A particle in a convex hexagon

The vertices are A(0, 0), B(8, 1), C(9, 3), D(9, 7), E(8, 8) and F(0, 6). Bound the lowest eigenvalue λ of the continuum −∇² with hard walls.

Bounds are rounded outwards (lower ones down, upper ones up), and mean energies are rounded up. Gaps and errors come from the printed bounds.

Each side has a linear function d that vanishes on it, and a point's distance from it is d/|∇d|.

side | function | length | value at (5, 4) | length/distance
AB | d₁ = 8y − x | √65 | 27 | 65/27
BC | d₂ = y + 15 − 2x | √5 | 9 | 5/9
CD | d₃ = 9 − x | 4 | 4 | 1
DE | d₄ = 16 − x − y | √2 | 7 | 2/7
EF | d₅ = x + 24 − 4y | 2√17 | 13 | 34/13
FA | d₆ = x | 6 | 5 | 6/5

The area is S = 57.5, the perimeter P = 29.959, and the last column adds up to Q = 8.0641. As d₁ + d₃ + 2d₅ = 57, the inradius is R ≤ 57/(√65 + 1 + 2√17) ≤ 3.294. With j = 2.4048255… the first zero of J₀, the classical inequalities for convex regions give:

name | inequality | bound
Hersch | λ ≥ (π/2R)² | 0.2274
Makai | λ ≥ (πP/4S)² | 0.1674
Faber–Krahn | λ ≥ πj²/S | 0.3159
Pólya–Szegő | λ ≤ j²Q/2S | 0.4056
Pólya | λ ≤ (πP/2S)² | 0.6699

Next, |∇ψ|² = (∂yψ)² + (∂xψ)². The longest chords in these directions are 7×(0, 1) (between E and B) and 9×(1, 0) (between F and (9, 6)). On a chord t×v, the squared derivative along v costs at least π²/t², so λ ≥ π²(1/49 + 1/81) ≥ 0.3232.

Barta's bound is the infimum of −∇²φ/φ for a positive φ. With φ = d₁^0.85 d₃^0.75 d₄^0.2 d₅^0.8 d₆^0.6 that ratio is

8.2875/d₁² + 0.1875/d₃² + 0.32/d₄² + 2.72/d₅² + 0.24/d₆² − 1.275/(d₁d₃) + 2.38/(d₁d₄) + 44.88/(d₁d₅) + 1.02/(d₁d₆) − 0.3/(d₃d₄) + 1.2/(d₃d₅) + 0.9/(d₃d₆) − 0.96/(d₄d₅) + 0.24/(d₄d₆) − 0.96/(d₅d₆).

Exact Bernstein coefficients on 11 triangles show it to be at least 0.229. At (4.9, 3.9), where d = (26.3, 9.1, 4.1, 7.2, 13.3, 4.9), it is 0.2303. This bound is below Faber–Krahn's.

Crouzeix–Raviart elements prove λ₂ ≥ 0.714, so Temple's bound is mean − variance/(0.714 − mean). The trial states are d₁d₂d₃d₄d₅d₆ times a polynomial. The mean energy and variance below belong to the polynomial that is best for Temple, and Rayleigh's upper bound has its own.

degree | terms | mean | variance | Temple | Rayleigh | gap/Rayleigh | time
0 | 1 | 0.4526 | 0.06696 | 0.1964 | 0.4526 | 57% | 9 ms
1 | 3 | 0.39723 | 0.02144 | 0.3295 | 0.3875 | 15% | 10 ms
2 | 6 | 0.4257 | 0.02235 | 0.3481 | 0.3724 | 6.5% | 10 ms
4 | 15 | 0.43916 | 0.02316 | 0.3548 | 0.3637 | 2.4% | 20 ms
6 | 28 | 0.4391 | 0.02285 | 0.3559 | 0.3613 | 1.5% | 40 ms
8 | 45 | 0.43853 | 0.0226 | 0.3564 | 0.36054 | 1.1% | 60 ms

Lehmann–Goerisch with 706 quintic finite-element functions gives 0.3600828 ≤ λ ≤ 0.3600833. Measured from the latter, Temple's error at degree 8 is about 8.1 times Rayleigh's. At C, with 153.4°, ψ grows as r^1.17, but these polynomials as r².